Torsional levels of selenophenol

Let φ be the C–C–Se–H dihedral angle of selenophenol (SMILES [SeH]c1ccccc1). In cm⁻¹, on 2π-periodic functions,

H = −F d²/dφ² + V, F = 8.02, V = 12 − 12 cos 2φ + cos 4φ + 4 cos 6φ.

V was fitted to MP2/def2-TZVP energies along a relaxed scan (rms error under 0.5 cm⁻¹ before rounding), and F to the inverse reduced moment of inertia; the rounded numbers define H. Let E₀ < E₁ < … be the levels whose states are even in φ and have period π. Bound the ground level E₀ and the spacings above it, and find what they prove about the shape of selenophenol. All claims are about this model, not about experiment.

Bounds, including derived ones, the tabulated min U and any figure marked "at least", are rounded outwards (lower ones down, upper ones up). Percentages come from the printed numbers.

Between 0° and 90°, V peaks at 0° (5.0) and 69° (23.4). The well at 24° has V = 0.63 and V″ = 151.11, so its harmonic quantum is √(2·8.02·151.11) = 49.23 and its harmonic ground level 25.25. The well at 90° has V = 21.00 and V″ = 80.000, so its harmonic quantum is √(2·8.02·80.000) = 35.82 and its harmonic ground level 38.91.

For any S(φ), Barta's inequality with exp S gives E₀ ≥ min U, where U = V − 8.02(S″ + S′²). A cosine series S makes U a polynomial in cos 2φ, whose minimum is checked by Sturm's theorem.

S = 0.3 cos 2φ gives U ≈ 10.56 − 2.38 cos 2φ + 2.44 cos 4φ + 4.00 cos 6φ, with the minima 4.09 at 31° and 11.38 at 90°.

S = 0.308 cos 2φ − 0.033 cos 4φ gives a U with the minima 6.79 at 25° and 6.88 at 90°.

S = 0.3459 cos 2φ − 0.0261 cos 4φ − 0.01073 cos 6φ gives a U with the minima 9.649 at 0°, 9.650 at 39° and 9.652 at 90°.

cosines in S | best min U found | distance to the upper bound 9.893398, relative to the zero-point energy 9.26 | time
1 | 4.0 | 64% | 60 ms
2 | 6.7 | 34% | 90 ms
3 | 9.64 | 2.7% | 100 ms
4 | 9.808 | 0.92% | 200 ms
6 | 9.8918 | 0.017% | 300 ms
8 | 9.893341 | 0.00062% | 500 ms

Excited levels need another argument. Keep cos mφ for even m ≤ M. Within the omitted waves H ≥ 8.02m², and only the first 3 of them couple back, so a finite matrix bounds every level from below. That floor passes E₁ only from m ≈ √(46.47/8.02) = 2.4. The upper ends are Ritz values, and the results after this table use M = 14. Rows that would repeat the one above are left out.

M | E₀ | E₁ | time
8 | [9.893397, 9.893399] | [46.473626, 46.473644] | 5 ms
10 | [9.893397, 9.893398] | [46.473626, 46.473627] | 6 ms

In this table Barta's bound with 4 cosines is passed at M = 8. The lowest harmonic level, 25.25, is too high by at least 15.

With E₁ in [46.473626, 46.473627], the spacing E₁ − E₀ is 36.580 to 36.581. The same truncation works in the other sectors, where the bounds are subtracted before rounding. Among sin mφ with even m, the lowest level is 33.020 to 33.021 above E₀. Among cos mφ with odd m, the lowest level is 3.6775 to 3.6776 above E₀. Among sin mφ with odd m, the lowest level is 15.348 to 15.349 above E₀. E₀ provably lies above the hump at 0°.

Which levels belong to the well at 90°? A Ritz vector's residual, over the certified distance to the neighbouring levels, bounds the error in any probability (Davis–Kahan), here by 7×10⁻⁵. The weights from 69° to 90°, with its symmetric images, are:

level | energy | weight
E₀ | [9.893397, 9.893398] | [0.105, 0.106]
E₁ | [46.473626, 46.473627] | [0.492, 0.493]
E₂ | [140.2657, 140.2658] | [0.265, 0.266]

So although V has a minimum at 90°, none of E₀ to E₂ has half of its weight there.

Gaps and ratios use the printed bounds unless stated. Intermediate decimals and uncertified values are each rounded from full precision.